Lehmann's bounds on two ¹Ag levels of Li₂H₂⁶⁺ (square, R = 0.8 bohr)

Two electrons move in the continuum around fixed nuclei: Li(1), H(1), Li(2) and H(2) go round a square of side R, where R = 0.8. In atomic units Ĥ = h₁ + h₂ + 1/r₁₂, with h = −∇²/2 − 3/r_Li(1) − 1/r_H(1) − 3/r_Li(2) − 1/r_H(2). Energies omit the nuclear repulsion, 4·3/0.8 + 1/1.1314 + 9/1.1314 ≈ 23.839. The point group is D2h, with Li(1) at (0.57, 0, 0), H(1) at (0, 0.57, 0), Li(2) at (−0.57, 0, 0) and H(2) at (0, −0.57, 0). In the sector ¹Ag (totally symmetric), the levels are E₀ ≤ E₁ ≤ …, with each multiplet counted once. Enclose the lowest few together.

Energy bounds are rounded outwards (lower ones and ρ down, upper ones up), and certified gaps are rounded up. The height above E₀ and its percentage come from the printed bounds.

The states of h below −1.56 are counted by the eigenvalues above 1 of its Birman–Schwinger kernel. Expanding that in 2024 Sturmians, with a bound on the rest, shows that eigenvalue number 30 is at most 0.963, so there are only 29: 7×ag + 5×b₃u + 5×b₂u + 5×b₁u + 2×b₁g + 2×b₂g + 2×b₃g + au. Gaussian orbitals |i⟩ approximate those, and 4×ag + b₁g + 2×b₂u + b₂g + 2×b₃u + b₃g + b₁u more allow for correlation. Bounds on their residuals prove h ≥ Σ eᵢ|i⟩⟨i| − 1.56(1 − P), where P projects on all 41. These are the main ones used below, with their radius about the centre of charge, their mean inverse distance from each kind of centre (which shows where they sit) and their e:

orbital | √⟨r²⟩ | ⟨1/r_Li(1)⟩ | ⟨1/r_H(1)⟩ | e
1ag | 0.651 | 1.96 | 1.45 | −10.532
1b₃u | 0.773 | 2.17 | 1.19 | −8.653
2ag | 1.1 | 1.31 | 1.18 | −4.486
3ag | 1.5 | 0.86 | 0.82 | −4.262
4ag | 1.6 | 0.71 | 0.78 | −3.185
5ag | 2.5 | 0.58 | 0.54 | −2.319
6ag | 2.7 | 0.53 | 0.50 | −2.285

Without repulsion a configuration has its bare energy, the sum of its e. A state with an electron outside P is only known to lie above −10.532 − 1.56 = −12.092, a ceiling on every bound from these orbitals. Bazley's projection restores part of the repulsion: by Cauchy–Schwarz, 1/r₁₂ is at least the operator that is (Q r₁₂ Q)⁻¹ on a set Q of configurations and 0 elsewhere, so that replacement lowers every level.

Alone in Q, a configuration is lifted by 1/⟨r₁₂⟩, which is less than its true ⟨1/r₁₂⟩, while the others stay at their bare energies. The lowest few are:

sector | configuration | bare | ⟨r₁₂⟩ | bare + 1/⟨r₁₂⟩ | ⟨1/r₁₂⟩
¹Ag | (1ag)² | −10.532 − 10.532 = −21.064 | 0.8407 | −19.87 | 1.57
¹Ag | (1b₃u)² | −8.653 − 8.653 = −17.306 | 0.9751 | −16.28 | 1.52
¹Ag | 1ag 2ag | −10.532 − 4.486 = −15.018 | 1.143 | −14.14 | 1.24
¹Ag | 1ag 3ag | −10.532 − 4.262 = −14.794 | 1.505 | −14.13 | 0.902
¹Ag | 1ag 4ag | −10.532 − 3.185 = −13.717 | 1.607 | −13.09 | 0.750
¹Ag | 1ag 5ag | −10.532 − 2.319 = −12.851 | 2.430 | −12.44 | 0.582
¹Ag | 1ag 6ag | −10.532 − 2.285 = −12.817 | 2.583 | −12.43 | 0.511

That projection supplies a ρ ≤ Eₙ. Take the lowest n Ritz functions ψ of K correlated Gaussians, with upper bounds λ and residuals r = (Ĥ − λ)ψ. If their matrix of (Ĥ − x)(Ĥ − ρ) has k negative eigenvalues, then at least k levels lie between x and ρ, so Eₙ₋ₖ > x. That is Lehmann's bound. Even with half its kinetic energy, h is certified to stay above −15.3. So with T the electrons' kinetic energy and any s > 0, Ĥ + c ≥ (T + s)/2 for c = 30.6 + s/2. Dividing the product by Ĥ + c gives a weighted bound, in which (ρ + c)μ takes the place of ‖r‖² when x is near λ, for a certified μ ≥ 2⟨r|(T + s)⁻¹|r⟩. For comparison, "one by one" estimates the gap from applying that to single functions from the top down, each taking as its ρ the better of the result for the level above and Bazley's bound on it.

¹Ag has 11·12/2 (ag⊗ag) + 7·8/2 (b₃u⊗b₃u) + 7·8/2 (b₂u⊗b₂u) + 6·7/2 (b₁u⊗b₁u) + 3·4/2 (b₁g⊗b₁g) + 3·4/2 (b₂g⊗b₂g) + 3·4/2 (b₃g⊗b₃g) + 1·2/2 (au⊗au) = 162 configurations. With Q made from the lowest orbitals:

orbitals | size of Q | E₀ ≥ | E₁ ≥ | E₂ ≥
1 | 1 | −19.875 | −17.306 | −15.018
2 | 2 | −19.810 | −16.171 | −15.018
3 | 3 | −19.799 | −16.169 | −15.018
4 | 4 | −19.793 | −16.168 | −15.018
6 | 9 | −19.761 | −16.120 | −14.097
9 | 13 | −19.755 | −16.092 | −14.084
13 | 22 | −19.750 | −16.091 | −14.081
29 | 83 | −19.737 | −16.070 | −14.054
35 | 118 | −19.700 | −16.024 | −14.012
41 | 162 | −19.668 | −15.957 | −13.991

Take n = 2, ρ = −13.991, s = 5 and c = 33.1. In brackets is each Ritz value's gap to its weighted lower bound, with both rounded outwards:

K | λ₀ | λ₁ | seconds
8 | −19.559 (0.396) | −15.792 (1.552) | 0.8
16 | −19.600 (0.083) | −15.852 (0.310) | 1.7
32 | −19.608 (0.018) | −15.863 (0.072) | 3.9
64 | −19.6099 (0.0023) | −15.8657 (0.0079) | 12
128 | −19.61019 (0.00025) | −15.86600 (0.00089) | 39
256 | −19.610219 (0.000030) | −15.86602 (0.00013) | 160

At K = 256, the certified gaps compare with the estimates from the matrix's diagonal alone:

level | ‖r‖²/(ρ − λ) | unweighted gap | μ(ρ + c)/(ρ − λ) | weighted gap | one by one
E₀ | 0.509/5.619219 ≈ 0.091 | 0.091 | 8.57×10⁻⁶·19.109/5.619219 ≈ 2.9×10⁻⁵ | 0.000030 | 3.9×10⁻⁵
E₁ | 0.727/1.87502 ≈ 0.39 | 0.39 | 1.12×10⁻⁵·19.109/1.87502 ≈ 0.00011 | 0.00013 | 0.00011

level | leading configurations (uncertified) | best enclosure | height above E₀
E₀ | (1ag)² 97% | [−19.610249, −19.610219] | —
E₁ | (1b₃u)² 94% | [−15.86615, −15.86602] | [3.744069, 3.744229] (±0.0021%)